Intermediate Hamiltonians for a Coulomb potential with core polarization

In the continuum in three dimensions, H = −½∇² + V(r) in atomic units, with V(r) = −1/r − 3/(r² + 4)². Bound the lowest level E with ℓ = 0 and with ℓ = 1, by splitting off a solvable Coulomb Hamiltonian H₀ and projecting the rest on N functions. Errors, in brackets, are relative to the binding energy.

Bounds are rounded outwards (lower ones down, upper ones up), and the Sturmians' κ and Z in the safe direction. Errors come from the printed numbers.

Write H = H₀ + W with W > 0. By Cauchy–Schwarz, W ≥ Σ|i⟩(B⁻¹)ᵢⱼ⟨j| for any N functions, where Bᵢⱼ = ⟨i|1/W|j⟩. Bazley takes H₀'s lowest eigenstates, so the levels are bounded below by those of an N×N matrix, but capped at the first level of H₀ that is left out. Ritz's upper bound uses ⟨i|W|j⟩ in place of B⁻¹. Integrals and eigenvalues are enclosed in interval arithmetic, and errors are measured from the middle of a validated node count's interval. The tables give that matrix's lowest eigenvalue, the cap, and the resulting bounds.

For ℓ = 0, −0.59480857 < E < −0.59480856, and the next level is between −0.13582 and −0.13581. The base potential −1.2/r leaves W = 0.2/r − 3/(4 + r²)². H₀'s levels begin −0.72, −0.18 and −0.08, and its first two reduced radial functions are r e^(−6r/5) and (1 − 3r/5)r e^(−3r/5). In the first, ⟨1/W⟩ ≈ 12.78661, whose inverse 0.0782068 replaces ⟨W⟩ ≈ 0.133888. For N = 2, with normalized functions, B ≈ [[12.78661, −2.402771], [−2.402771, 27.91064]] and B⁻¹ ≈ [[0.0794928, 0.00684337], [0.00684337, 0.0364178]].
N | matrix's lowest | cap | lower | Ritz | lower, next level
1 | −0.6418 | −0.18 | −0.642 (7.9%) | −0.5861 (1.5%) | −0.180 (33%)
2 | −0.6406 | −0.08 | −0.641 (7.8%) | −0.5878 (1.2%) | −0.1435 (5.7%)
3 | −0.6403 | −0.045 | −0.641 (7.8%) | −0.5882 (1.1%) | −0.1426 (5.0%)
4 | −0.6402 | −0.0288 | −0.641 (7.8%) | −0.5883 (1.1%) | −0.1423 (4.8%)
6 | −0.6401 | −18/1225 | −0.641 (7.8%) | −0.5884 (1.1%) | −0.1422 (4.7%)

Bound Coulomb states are not complete, but the Sturmians Sₙ, which are r e^(−κr) times Laguerre polynomials orthonormal in the weight 1/r, are. With a base −Z/r, they make H₀ + ½κ² diagonal, with entries κ(n + 1) − Z for n = 0, 1, …. Projecting W on Sₙ/r then proves E ≥ −½κ² if that diagonal plus B⁻¹ is positive, and no omitted entry is negative. Any Z ≥ 1.2 keeps W positive, and Z is taken about as large as the omitted entries allow. The Ritz column uses its own κ, at which −½κ² is its result. For N = 1, κ = 1.09108 and Z = 2.18 give the entries −1.08892 and 0.00216, and B⁻¹ ≈ 1.0889299 lifts the first to 9.9×10⁻⁶. For N = 2, κ = 1.090746 and Z = 3.2 give the entries −2.109254, −1.018508 and 0.072238. Then B ≈ [[0.47408836, −0.0025585800], [−0.0025585800, 0.46885444]], and the sum [[0.0001196, 0.01151], [0.01151, 1.114]] has determinant 7.5×10⁻⁷.
N | κ | Z | lower | Sturmian Ritz | time
1 | 1.09108 | 2.18 | −0.59523 (0.071%) | −0.59434 (0.079%) | 0.1 s
2 | 1.090746 | 3.2 | −0.594864 (0.0093%) | −0.59447 (0.057%) | 0.2 s
3 | 1.0907003 | 4.3 | −0.5948136 (0.00085%) | −0.594734 (0.013%) | 0.4 s
From below, one Sturmian beats the best result with six bound states.

For ℓ = 1, −0.138108578 < E < −0.138108577, and the next level is between −0.058771 and −0.058770. With the base −1.2/r, H₀'s levels begin −0.18, −0.08 and −0.045, and its first two reduced radial functions are r²e^(−3r/5) and (1 − r/5)r²e^(−2r/5). In the first, ⟨1/W⟩ ≈ 25.1377, whose inverse 0.0397809 replaces ⟨W⟩ ≈ 0.0427577. For N = 2, with normalized functions, B ≈ [[25.13767, −6.048524], [−6.048524, 53.41916]] and B⁻¹ ≈ [[0.0408951, 0.00463045], [0.00463045, 0.0192442]].
N | matrix's lowest | cap | lower | Ritz | lower, next level
1 | −0.14022 | −0.08 | −0.1403 (1.6%) | −0.13724 (0.63%) | −0.0800 (36%)
2 | −0.13938 | −0.045 | −0.1394 (0.94%) | −0.13783 (0.20%) | −0.0605 (2.9%)
3 | −0.13917 | −0.0288 | −0.1392 (0.79%) | −0.13792 (0.14%) | −0.0599 (1.9%)
4 | −0.1390801 | −0.02 | −0.13909 (0.71%) | −0.13795 (0.11%) | −0.05970 (1.6%)
6 | −0.139008 | −9/800 | −0.13901 (0.65%) | −0.13797 (0.10%) | −0.05957 (1.4%)

The deeper base −4.2/r, tuned for N = 6, has the levels −2.205, −0.98 and −0.55125. In its lowest state, ⟨1/W⟩ ≈ 0.384826, whose inverse 2.59858 replaces ⟨W⟩ ≈ 3.25269. For N = 2, with normalized functions, B ≈ [[0.384826, −0.133840], [−0.133840, 0.944115]] and B⁻¹ ≈ [[2.73334, 0.387485], [0.387485, 1.11412]].
N | matrix's lowest | cap | lower | Ritz | lower, next level
1 | 0.3936 | −0.98 | −0.980 (610%) | 1.05 (860%) | −0.980 (1570%)
2 | −0.1035 | −0.55125 | −0.552 (300%) | −0.084 (39%) | −0.552 (839%)
3 | −0.137208 | −0.3528 | −0.353 (156%) | −0.1351 (2.2%) | −0.353 (501%)
4 | −0.138473 | −0.245 | −0.245 (77%) | −0.13768 (0.31%) | −0.245 (317%)
6 | −0.138478 | −441/3200 | −0.13848 (0.27%) | −0.13769 (0.30%) | −0.1379 (135%)
The cap sets the lower bound on E at N = 1, 2, 3 and 4.

With Sturmians, the entries are κ(n + 2) − Z. For N = 1, κ = 0.52579 and Z = 1.57 give the entries −0.51842 and 0.00737, and B⁻¹ ≈ 0.5184257 lifts the first to 5.7×10⁻⁶. For N = 2, κ = 0.525591 and Z = 2.1 give the entries −1.048818, −0.523227 and 0.002364. Then B ≈ [[0.9526226, 0.02832634], [0.02832634, 0.9461564]], and the sum [[0.00185098, −0.0314553], [−0.0314553, 0.534622]] has determinant 1.4×10⁻⁷.
N | κ | Z | lower | Sturmian Ritz | time
1 | 0.52579 | 1.57 | −0.13823 (0.088%) | −0.13749 (0.45%) | 90 ms
2 | 0.525591 | 2.1 | −0.138123 (0.010%) | −0.138027 (0.059%) | 0.3 s
3 | 0.525576 | 2.6 | −0.1381151 (0.0047%) | −0.138098 (0.0077%) | 0.5 s
4 | 0.5255703 | 3.1 | −0.1381121 (0.0026%) | −0.1381037 (0.0035%) | 0.6 s
6 | 0.5255651 | 4.2 | −0.13810934 (0.00055%) | −0.1381048 (0.0027%) | 1.4 s
From below, one Sturmian beats the best result with six bound states.